Is there a gap in a qubit chain with the move 001 ↔ 101?

Each site of an infinite chain has the states |0⟩, |1⟩, and H = Σhᵢ, where hᵢ acts on 3 consecutive sites as P₁ + P₂, with orthogonal projectors on
P₁: |001⟩ − |101⟩
P₂: the span of |010⟩, |011⟩
Bound Δ, the infimum of the positive spectrum over all finite defects and domain walls between zero-energy states.

All bounds are rounded outwards (lower ones down, upper ones up). The percentage after “at least” comes from the printed bounds, and is rounded down.

Up to period 3, the repeating patterns on which no term acts are 0 and 1.

Upper bounds. H maps a finite defect in such patterns only to other shapes and positions of it, and any positive level among these is at least Δ. A search of hundreds of defects for low levels gave these examples:
- …111 0100 111…, …111 0110 111…, …111 00100 111… and …111 00110 111… form a closed class, which stays in place. On it 2H = [[6,−1,−1,0], [−1,6,0,−1], [−1,0,6,−1], [0,−1,−1,6]]. Here the lowest level is 2.
- …111 000 111…, …111 010 111…, …111 0010 111… and …111 0000 111… form a closed class, which stays in place. On it 2H = [[3,−1,0,0], [−1,6,−1,0], [0,−1,6,−1], [0,0,−1,3]]. Here the lowest level is (4 − √2)/2 ≤ 1.293.
- …111 0 111… and …111 00 111… form a closed class, which stays in place. On it 2H = [[3,−1], [−1,3]]. Here the lowest level is 1.

On 4 sites, h₁+h₂ splits the strings on which it acts into connected classes:
0001 0101: [[1,−1], [−1,3]]/2, characteristic polynomial 2x² − 4x + 1, eigenvalues (2 − √2)/2, (2 + √2)/2
0010 1010 (and 1 more with this spectrum): [[3,−1], [−1,3]]/2, eigenvalues 1, 2
0100 (and 2 more with this spectrum): 1
1001 1101: [[1,−1], [−1,1]]/2, eigenvalues 0, 1

On 5 sites, h₁+h₂+h₃ has these classes:
00001 00101 10001 10101: [[1,−1,0,0], [−1,4,0,−1], [0,0,1,−1], [0,−1,−1,4]]/2, characteristic polynomial (2x² − 4x + 1)(x² − 3x + 1), eigenvalues (2 − √2)/2, (3 − √5)/2, (2 + √2)/2, (3 + √5)/2
00010 01010 (and 1 more with this spectrum): [[3,−1], [−1,5]]/2, characteristic polynomial 2x² − 8x + 7, eigenvalues (4 − √2)/2, (4 + √2)/2
00100 10100 (and 5 more with this spectrum): [[3,−1], [−1,3]]/2, eigenvalues 1, 2
01000 (and 3 more with this spectrum): 1
11001 11101: [[1,−1], [−1,1]]/2, eigenvalues 0, 1

Lower bounds. Let εₘ be the least nonzero level of m consecutive terms with open ends. Terms more than 2 apart commute, so their products are ≥ 0, and ‖h‖ ≤ 1. Squaring the block and adding its translates, as Knabe did, then gives Δ ≥ (mεₘ − 2²)/(m − 2), which no length below makes positive. A semidefinite program also finds a γ for which H² − γH splits into positive m-term pieces and positive distant products, so Δ ≥ γ.
m | largest matrix | εₘ ≥ | in the class of | unknowns in the program | γ | seconds
3 | 4 | 0.2928 | 00001 | 13 | 0.999999 | 0.05
4 | 4 | 0.2928 | 100001 | – | not run | <0.01
5 | 8 | 0.2928 | 1100001 | – | not run | 0.01
6 | 8 | 0.2928 | 11100001 | – | not run | 0.03
7 | 16 | 0.2928 | 111100001 | – | not run | 0.07
8 | 16 | 0.2928 | 1111100001 | – | not run | 0.1
9 | 32 | 0.2928 | 11111100001 | – | not run | 0.2

A short certificate, checked exactly, is M = {h₁,h₂} + {h₁,h₃} + ΣᵢΣ_P aᵢ(P) Pᵢ ≥ 0, where h = ΣP:
projector | a₁, a₂, a₃ | 1 − Σa
P₁ | −3/2, 1/2, 1 | 1
P₂ | 0, 0, 0 | 1
The anticommutators have total weight 1 at each distance up to 2, as in H², and farther terms commute and have products ≥ 0. So the translates of M add up to at most H² − H, and Δ ≥ 1. On each class of connected states on which a term acts, M is
00001 00101 10001 10101: [[2,−3,0,1], [−3,5,1,−3], [0,1,2,−3], [1,−3,−3,5]]/4, eigenvalues 0 (×2), 1, 5/2
00010 01010 (and 1 more with this spectrum): [[1,−3], [−3,13]]/4, characteristic polynomial 4x² − 14x + 1, eigenvalues (7 − 3√5)/4, (7 + 3√5)/4
00100 10100 (and 4 more with this spectrum): [[1,−1], [−1,1]]/4, eigenvalues 0, 1/2
01000 (and 3 more with this spectrum): 0
01001 01101: [[3,−3], [−3,3]]/2, eigenvalues 0, 3
11001 11101: [[1,−1], [−1,1]]/2, eigenvalues 0, 1

The certificate meets the last defect's level, so Δ = 1 exactly. The level ε₉ ≤ 0.2929, with ≈0, ≈0, ≈0, ≈0, ≈0, ≈0, ≈0, 50, 50% of its energy on successive terms, lies at least 70% below Δ: the ends put it inside the bulk gap.